An exciton in a square quantum well

An electron and a hole with m_h/m_e = 1.5 lie between hard walls at z = 0 and 0.5. With p their relative momentum in the plane and r their distance, H = ½p² − 0.3∂²/∂z_e² − 0.2∂²/∂z_h² − 1/r, in effective atomic units. In the continuum, enclose E, the lowest level with L_z = 0 that is even about the midplane, measured from 2π².

Bounds are rounded outwards (lower ones down, upper ones up), with the costs Δ rounded down, and θ and the lowest K up. Percentages come from the printed bounds, and the one after “at most” is rounded up.

With ρ the distance in the plane, 1/r ≤ 1/ρ gives the two-dimensional level n = 1/2, E ≥ −2.

Subband n is sin(nπz/0.5). The next six pairs of electron and hole subbands of even parity, (2, 2), (1, 3), (3, 1), (2, 4), (3, 3) and (1, 5), cost 3, 16/5, 24/5, 39/5, 8 and 48/5 times 2π² more than the lowest, or at least Δ = 59.2, 63.1, 94.7, 153, 157 and 189. Hydrogen's ground state gives ⟨1/r⟩ ≤ √(2⟨K⟩) for the whole kinetic energy K. The ratio of that bound to K's excess over the threshold falls as K grows. So in the higher subbands it is greatest at their lowest K, about 79, where it's √158/59.2 ≤ θ = 0.22. So 0.78Δ is left after the attraction. Let V(ρ) be the elements of 1/r from the lowest subband, with V₁ the diagonal one. Keeping that subband alone, the planar well of depth V₁ bounds E from above. Completing a square with each higher subband's remaining cost gives the deeper well W = V₁ + ΣV²/(0.78Δ), which bounds it from below. The table shows three of the V. Its W sums five, unrounded, and charges the rest of the variance to the sixth Δ.
ρ | 1/ρ | V₁ | V to (2, 2) | V to (1, 3) | V to (3, 1) | variance of 1/r | W | 0.83/ρ + 0.34
0.02 | 50.0 | 16.0 | 6.4 | −3.3 | −3.3 | 160 | 18.0 | 41.8
0.03 | 33.3 | 13.7 | 4.9 | −2.6 | −2.6 | 78 | 14.7 | 28.0
0.05 | 20.0 | 10.8 | 3.2 | −1.7 | −1.7 | 27 | 11.2 | 16.9
0.09 | 11.1 | 7.76 | 1.7 | −0.92 | −0.92 | 5.8 | 7.86 | 9.56
0.1 | 10.0 | 7.26 | 1.5 | −0.80 | −0.80 | 4.3 | 7.33 | 8.64
0.2 | 5.00 | 4.37 | 0.46 | −0.26 | −0.26 | 0.37 | 4.38 | 4.49
0.4 | 2.50 | 2.39 | 0.096 | −0.055 | −0.055 | 0.015 | 2.39 | 2.42
0.6 | 1.67 | 1.63 | 0.033 | −0.019 | −0.019 | 0.0018 | 1.63 | 1.72
1 | 1.00 | 0.992 | 0.0077 | −0.0045 | −0.0045 | 1.0e-4 | 0.992 | 1.17
2 | 0.500 | 0.499 | 0.0010 | −5.9e-4 | −5.9e-4 | 1.7e-6 | 0.499 | 0.755
The last column is proved to exceed W, so E ≥ −0.34 − 0.83²/(2·0.5²) ≥ −1.72. The mean squared separation along z is 0.25·(1/6 − 1/π²) ≈ 0.01634, so far out V₁ ≈ 1/ρ − 0.00817/ρ³.

Fine staircases put V₁'s level between −1.3172 and −1.3129, so E ≤ −1.3129. All the V² add up to the variance of 1/r in the lowest subband, so W's sum can stop after a few terms, with the remainder charged to the next Δ:
terms | next Δ | lower | gap/binding | seconds
0 | 59.2 | −1.3483 | 2.7% | 0.7
1 | 63.1 | −1.3468 | 2.6% | 0.7
2 | 94.7 | −1.3404 | 2.1% | 0.7
3 | 153 | −1.3361 | 1.8% | 0.6
5 | 189 | −1.3351 | 1.7% | 0.7
So one subband misses at most 1.7% of the binding energy, which is taken at the upper bound. The staircases' own error is 19% of the last gap.

The one-subband state has ⟨ρ⟩ ≈ 0.685 and ⟨V₁⟩ ≈ 2.27, and ⟨V²⟩/Δ is 0.38/59.2 ≈ 0.0064 for (2, 2), 0.11/63.1 ≈ 0.0017 for (1, 3), 0.11/94.7 ≈ 0.0012 for (3, 1), 0.038/153 ≈ 2.5e-4 for (2, 4) and 0.16/157 ≈ 0.0010 for (3, 3) (uncertified).

Scaling the width, with each E measured from its own subband:
width | θ | lower | upper | gap/binding
0.15 | 0.064 | −1.68064 | −1.67606 | 0.27%
0.3 | 0.13 | −1.4965 | −1.4857 | 0.73%
0.4 | 0.18 | −1.4073 | −1.3912 | 1.2%
0.5 | 0.22 | −1.3351 | −1.3129 | 1.7%
0.6 | 0.26 | −1.2756 | −1.2463 | 2.4%